Sharing the kinetic energy among the terms of the potential −4/r^(3/2) + r⁴ in four dimensions

In the continuum in four dimensions, H = −∇² + V(r) (ħ = 1, mass ½), with V(r) = −4/r^(3/2) + r⁴. Bound the lowest level E for ℓ = 0, ℓ = 2 and ℓ = 4 by splitting H into two one-term problems. Errors, in brackets, are relative to the kinetic energy.

Bounds are rounded outwards (lower ones down, upper ones up), and the scaled levels ε are rounded down. Errors come from the printed numbers.

Give each term a share x of T = −∇². The lowest level of a sum is at least the sum of the lowest levels, which by scaling are 256ε/x³ for −4/r^(3/2) and x^(2/3) ε for r⁴. Each ε is the level for coefficients of unit size. It depends on λ, where the centrifugal term is (λ² − ¼)/r². Validated node counts bound ε from below. The best shares make ⟨T⟩ equal in the pieces' own ground states. Next, λ²/r² can have its own shares y, so that a piece's kinetic part is proportional to x(−d²/dr² − 1/(4r²)) + yλ²/r², and its own λ is λ√(y/x). The best y make the pieces agree on ⟨1/r²⟩ too. Moments are uncertified, as is a piece's slack, which is its energy in the true state minus its lowest level. Errors are measured from the middle of the true level's interval.

For ℓ = 0, λ = 1, and the true level has −4.182 < E < −4.181, ⟨T⟩ ≈ 15.7 and ⟨1/r²⟩ ≈ 11.5. With ε = −0.0178006 and 5.39422, equal shares give −36.46 + 3.40, or E ≥ −33.1 (184%), and ⟨T⟩ ≈ 219 and 4.53. Shares 0.9848 and 0.0152 give −4.7712 + 0.3310, or E ≥ −4.45 (1.7%), with ⟨T⟩ ≈ 14.5 and 14.5, and ⟨1/r²⟩ ≈ 10.9 and 6.69. With both kinds of share:
term | x | y | own λ | ε | level | ⟨1/r²⟩ | share of slack
−4/r^(3/2) | 0.921 | 0.99263 | 1.0382 | −0.0150362 | −4.927 | 11.2 | 28%
r⁴ | 0.079 | 0.00737 | 0.30544 | 3.21557 | 0.592 | 11.2 | 72%
This sums to E ≥ −4.34 (1.0%), so y removes 41% of the error. The radial function exp(−½r/b) has ⟨H⟩ ≈ 0.25/b² − 0.886227/b^(3/2) + 840b⁴. At b = 0.132 that is 14.348 − 18.479 + 0.255, so E ≤ −3.87 (2.0%). The radial function exp(−½(r/b)^0.8) has ⟨H⟩ ≈ 0.0775449/b² − 0.375226/b^(3/2) + 15120b⁴. At b = 0.0694 that is 16.100 − 20.524 + 0.351, so E ≤ −4.07 (0.71%).

For ℓ = 2, λ = 3, and the true level has 9.7750 < E < 9.7751, ⟨T⟩ ≈ 9.49 and ⟨1/r²⟩ ≈ 0.791. With ε = −0.0000746152 and 12.8431, equal shares give −0.153 + 8.091, or E ≥ 7.93 (19%), and ⟨T⟩ ≈ 0.917 and 10.8. Shares 0.278 and 0.722 give −0.889 + 10.336, or E ≥ 9.44 (3.5%), with ⟨T⟩ ≈ 9.59 and 9.54, and ⟨1/r²⟩ ≈ 0.956 and 0.759. With both kinds of share:
term | x | y | own λ | ε | level | ⟨1/r²⟩
−4/r^(3/2) | 0.041 | 0.329 | 8.4982 | −0.000000219456 | −0.8151 | 0.793
r⁴ | 0.959 | 0.671 | 2.5094 | 10.8793 | 10.5799 | 0.792
This sums to E ≥ 9.764 (0.12%), so y removes 97% of the error. The radial function r² exp(−½(r/b)^2.1) has ⟨H⟩ ≈ 4.50422/b² − 1.84292/b^(3/2) + 15.6398b⁴. At b = 0.689 that is 9.4881 − 3.2224 + 3.5246, so E ≤ 9.791 (0.17%).

For ℓ = 4, λ = 5, and the true level has 19.33427 < E < 19.33428, ⟨T⟩ ≈ 15.0 and ⟨1/r²⟩ ≈ 0.490. With ε = −0.00000449113 and 21.59, equal shares give −0.01 + 13.60, or E ≥ 13.5 (39%), and ⟨T⟩ ≈ 0.0552 and 18.1. Shares 0.123 and 0.877 give −0.618 + 19.781, or E ≥ 19.16 (1.2%), with ⟨T⟩ ≈ 15.1 and 15.0, and ⟨1/r²⟩ ≈ 0.563 and 0.485. With both kinds of share:
term | x | y | own λ | ε | level | ⟨1/r²⟩
−4/r^(3/2) | 0.013 | 0.138 | 16.291 | −0.00000000496207 | −0.57819 | 0.492
r⁴ | 0.987 | 0.862 | 4.6727 | 20.0844 | 19.90996 | 0.490
This sums to E ≥ 19.3317 (0.017%), so y removes 99% of the error. The radial function r⁴ exp(−½(r/b)^2.3) has ⟨H⟩ ≈ 8.6761205/b² − 1.5227482/b^(3/2) + 19.8331b⁴. At b = 0.761 that is 14.981533 − 2.293777 + 6.651648, so E ≤ 19.3395 (0.035%).